The least nuclear charge that holds four bosons, one of charge −1 and three of charge −6

In the continuum, bosons of unit mass, one of charge −1 and three of charge −6, surround a fixed charge Z: H = Σ (pᵢ²/2 − Zqᵢ/rᵢ) + Σ qᵢqⱼ/rᵢⱼ, with qᵢ their charges' magnitudes. Bound Z*, the infimum of the Z at which the bottom E of its spectrum is an eigenvalue.

Bounds are rounded outwards (lower ones down, upper ones up). Gaps come from the printed bounds.

1. Lieb's argument. Let ψ be a normalizable ground state, and take the inner product of (H − E)ψ = 0 with rᵢψ, the weight being cut off far away if need be. The Hamiltonian without particle i is at least E, and the kinetic term is positive, as rp² + p²r > 0 by Hardy's inequality. So Σⱼ qᵢqⱼ⟨rᵢ/rᵢⱼ⟩ < Zqᵢ. Summed over any group, with rᵢ + rⱼ ≥ rᵢⱼ, this gives (Σq)² − Σq² < 2ZΣq. Taking in more and more of the particles:
Charge −6: Z > (18² − 3·36)/36 = 6
All particles: Z > (19² − (1 + 3·36))/38 = 126/19 ≥ 6.63

2. Adding the last particle. Multiply a lowest state of the others by e^(−ζr), whose normalized density has a potential nowhere above ζ. Symmetry needn't be imposed, as the lowest energy is always bosonic. The energy changes by at most ζ²/2 − (Z − 18)ζ for a charge −1 and ζ²/2 − 6(Z − 13)ζ for a charge −6. For Z > 18 each can be negative, so E lies below every threshold, and is an eigenvalue by the HVZ theorem.

Result: 6.63 ≤ Z* ≤ 18. Relative to the charge that makes it neutral, 19, the gaps are 63.2% (charge −6) and 59.8% (all particles).

At Z = 20, the best ζ in step 2 shows that removal costs I ≥ 2²/2 for a charge −1 and 42²/2 for a charge −6. The Hamiltonian without particle i is then at least E + Iᵢ, and step 1 sharpens to Σ Iᵢ⟨rᵢ⟩ < ZΣq − Σ qᵢqⱼ, over pairs. That gives 2⟨r⟩₁ + 2646⟨r⟩₆ < 20·19 − 126 = 254, where the subscript is q. So the mean radii are below 127 and 0.0960.

Second case. Bosons of unit mass, one of charge −1 and four of charge −6, surround a fixed charge Z: H = Σ (pᵢ²/2 − Zqᵢ/rᵢ) + Σ qᵢqⱼ/rᵢⱼ, with qᵢ their charges' magnitudes.

1. Lieb's argument.
Charge −6: Z > (24² − 4·36)/48 = 9
All particles: Z > (25² − (1 + 4·36))/50 = 9.6

2. Adding the last particle. The energy changes by at most ζ²/2 − (Z − 24)ζ for a charge −1 and ζ²/2 − 6(Z − 19)ζ for a charge −6. For Z > 24 each can be negative, so E lies below every threshold, and is an eigenvalue by the HVZ theorem.

Result: 9.6 ≤ Z* ≤ 24. Relative to the charge that makes it neutral, 25, the gaps are 60.0% (charge −6) and 57.6% (all particles).

At Z = 26, the best ζ in step 2 shows that removal costs I ≥ 2²/2 for a charge −1 and 42²/2 for a charge −6. That gives 2⟨r⟩₁ + 3528⟨r⟩₆ < 26·25 − 240 = 410, where the subscript is q. So the mean radii are below 205 and 0.117.

Third case. Bosons of unit mass, one of charge −1 and six of charge −6, surround a fixed charge Z: H = Σ (pᵢ²/2 − Zqᵢ/rᵢ) + Σ qᵢqⱼ/rᵢⱼ, with qᵢ their charges' magnitudes.

1. Lieb's argument.
Charge −6: Z > (36² − 6·36)/72 = 15
All particles: Z > (37² − (1 + 6·36))/74 = 576/37 ≥ 15.56

2. Adding the last particle. The energy changes by at most ζ²/2 − (Z − 36)ζ for a charge −1 and ζ²/2 − 6(Z − 31)ζ for a charge −6. For Z > 36 each can be negative, so E lies below every threshold, and is an eigenvalue by the HVZ theorem.

Result: 15.56 ≤ Z* ≤ 36. Relative to the charge that makes it neutral, 37, the gaps are 56.8% (charge −6) and 55.2% (all particles).

At Z = 38, the best ζ in step 2 shows that removal costs I ≥ 2²/2 for a charge −1 and 42²/2 for a charge −6. That gives 2⟨r⟩₁ + 5292⟨r⟩₆ < 38·37 − 576 = 830, where the subscript is q. So the mean radii are below 415 and 0.157.

Fourth case. Bosons of unit mass, two of charge −1 and two of charge −6, surround a fixed charge Z: H = Σ (pᵢ²/2 − Zqᵢ/rᵢ) + Σ qᵢqⱼ/rᵢⱼ, with qᵢ their charges' magnitudes.

1. Lieb's argument.
Charge −6: Z > (12² − 2·36)/24 = 3
All particles: Z > (14² − (2 + 2·36))/28 = 61/14 ≥ 4.35

2. Adding the last particle. The energy changes by at most ζ²/2 − (Z − 13)ζ for a charge −1 and ζ²/2 − 6(Z − 8)ζ for a charge −6. For Z > 13 each can be negative, so E lies below every threshold, and is an eigenvalue by the HVZ theorem.

Result: 4.35 ≤ Z* ≤ 13. Relative to the charge that makes it neutral, 14, the gaps are 71.4% (charge −6) and 61.8% (all particles).

At Z = 15, the best ζ in step 2 shows that removal costs I ≥ 2²/2 for a charge −1 and 42²/2 for a charge −6. That gives 4⟨r⟩₁ + 1764⟨r⟩₆ < 15·14 − 61 = 149, where the subscript is q. So the mean radii are below 37.3 and 0.0845.